Josephson array at offset charge 1/2 on the hyperkagome lattice: moment bootstrap

On the infinite hyperkagome lattice (corner-sharing triangles in three dimensions), each site has a phase θ and an integer charge n = −i∂/∂θ. A site has 4 neighbours. With ν = n − 1/2 and θ_ij = θ_i − θ_j,
H = ½ Σ ν_i² − 0.1 Σ_⟨ij⟩ cos θ_ij.
Bound the ground-state energy per site, e.

Bounds and proved ranges are rounded outwards (lower ends down, upper ends up). Gaps come from the rounded bounds.

A first lower bound is an uncertainty relation. Let C + iS = 0.1 Σ_j exp i(θ − θ_j) around a site, so that C² + S² ≤ 0.16. For A = ν − i(3/4)S, A†A ≥ 0 reads ν² ≥ ¾C − (9/16)S². A site's energy is at least ½ν² − ½C ≥ (9/32)C² − (1/8)C − 0.045, so e ≥ −53/900. Using instead ν² ≥ 1/4 and C ≤ 0.4 gives −0.075.

Trial states give the upper bounds 0.0643 from a mean-field product with ⟨n⟩ = 0.50 and |⟨exp iθ⟩| = 0.60; 0.0612 from a product of clusters of 3 sites.

The bootstrap works with the moments of a large periodic lattice's ground state, which stays a ground state when averaged over the space group, complex conjugation, the global phase and (θ, ν) → (−θ, −ν). Let 1 be a neighbour of site 0, with a prime for another such neighbour, and average over the choices. Products are Weyl-ordered. Then
e = ½⟨ν²⟩ − 0.2⟨cos(θ₀ − θ₁)⟩.
Minimizing this under constraints that the ground state obeys gives a lower bound. For any operators O, the matrix ⟨O†O′⟩ is positive (positivity), and ⟨[H, O]⟩ = 0 (stationarity). As no O can lower the energy, the matrix G(O, O′) = ½⟨O†[H, O′] + O′†[H, O]⟩ is positive too (stability). For example,
⟨[H, ν₀ exp i(θ₀ − θ₁)]⟩ = −0.05 − 0.15⟨cos(θ₁ − θ₁′)⟩ − ⟨ν₀ν₁ cos(θ₀ − θ₁)⟩ + ⟨ν₀² cos(θ₀ − θ₁)⟩ + 0.05⟨cos(2θ₀ − 2θ₁)⟩ + 0.15⟨cos(2θ₀ − θ₁ − θ₁′)⟩ = 0
G(ν, ν) = 0.2⟨cos(θ₀ − θ₁)⟩
G(exp(iθ), exp(iθ)) = 1/2
G(ν exp(iθ), ν exp(iθ)) = 1/8 + (3/2)⟨ν²⟩ + 0.2⟨cos(θ₀ − θ₁)⟩
G(exp(iθ), ν exp(iθ)) = 1/4 + ⟨ν²⟩

The first rung is positivity for the operators 1, ν₀, and ν_j and exp ±iθ_0j for the 4 neighbours j of site 0. Later rungs add stationarity and stability, which grow with the moments in use, and these groups of operators (not counting any that the first rung has):
phases (29 operators): exp iθ within three steps
far (28 operators): ν and exp iθ_ij on bonds with an end within one step
two-step (28 operators): exp iθ_ik for two-step paths ijk that contain site 0
doubles (44 operators): exp 2iθ_ij on bonds at site 0, and exp ±i(θ_ji + θ_jk) for paths ijk that contain site 0
kicks (26 operators): exp iθ_i times 1, ν_i, ν_j or exp iθ_ij on the same bonds
currents (16 operators): ν_i exp ±iθ_ij there
integers: ⟨O†N(N − 1)O′⟩ is positive for phase factors O, as N = n₀ or n₀ + n_j is a whole number
Each dual certificate is checked in interval arithmetic. Its residual is controlled by a priori bounds from ⟨ν²⟩ ≤ 0.66, which holds because e is at most the energy of n = 0.

Each row keeps the earlier constraints. Where there was a choice, the first column shows the gap that each candidate would leave, and the best was taken. Gaps to 0.0612 are relative to the best trial state's gain over the state n = 0, which is 1/8 − 0.0612 = 0.0638.
gap if added | added | moments | largest matrix | e ≥ | gap | seconds (other candidates excluded)
– | first rung | 11 | 14 | −0.0368 | 154% | 0.01
phases 154%, far 149%, two-step 142%, doubles 130%, kicks 124%, currents 124%, integers 89%, stationarity 154%, stability 154% | integers | 54 | 14 | 0.0042 | 89% | 0.02
phases 89%, far 83%, two-step 80%, doubles 67%, kicks 41%, currents 41%, stationarity 89%, stability 89% | kicks | 66 | 26 | 0.0353 | 41% | 0.04
phases 32%, far 40%, two-step 40%, doubles 41%, currents 33%, stationarity 37%, stability 39% | phases | 127 | 50 | 0.0411 | 32% | 0.08
far 32%, two-step 32%, doubles 32%, currents 23%, stationarity 30%, stability 31% | currents | 130 | 50 | 0.0463 | 23% | 0.09
far 23%, two-step 22%, doubles 23%, stationarity 23%, stability 23% | two-step | 261 | 58 | 0.0470 | 22% | 0.2
far 22%, doubles 22%, stationarity 22%, stability 22% | doubles | 404 | 102 | 0.0473 | 22% | 0.4
far 22%, stationarity 22%, stability 22% | far | 491 | 126 | 0.0474 | 22% | 0.6
stationarity 21%, stability 21% | stationarity | 491 | 126 | 0.0476 | 21% | 0.7
– | stability | 908 | 126 | 0.0477 | 21% | 2
The last rung has 87 stationarity equations. Its gap is 115% without integers, 24% without currents, 22% without two-step, 22% without kicks, 22% without phases, 22% without doubles and still 21% without any one of stationarity, far or stability.

Some optimal moments of the first and last rungs follow. They are uncertified, and quantities at an optimum use their unrounded values. Extremizing a moment on the last rung, with the energy held below the best trial state's, proves a range for it. A dash marks a first-rung moment that isn't in e.
moment | first rung | last rung | proved range
⟨ν²⟩ | 0.065 | 0.269 | 0.254 to 0.311
⟨cos(θ₀ − θ₁)⟩ | 0.35 | 0.43 | 0.33 to 0.47
⟨ν₀ν₁⟩ | – | −0.05 | −0.10 to 0.07
⟨cos(2θ₀ − 2θ₁)⟩ | – | 0.01 | −0.04 to 0.08
At the last optimum, G(exp(iθ), ν exp(iθ))² ≤ G(exp(iθ), exp(iθ)) G(ν exp(iθ), ν exp(iθ)) reads 0.519² ≤ 0.500 × 0.615. In all, 0.0477 ≤ e ≤ 0.0612.

With integers, kicks, phases, currents and two-step added, at other Josephson couplings:
factor | e ≥ | trial state's e | ⟨ν²⟩
1/4 | 0.1075 | 0.1112 | 0.249 to 0.265
1/2 | 0.0888 | 0.0960 | 0.249 to 0.288
2 | −0.052 | −0.023 | 0.25 to 0.48
4 | −0.286 | −0.235 | 0.28 to 0.74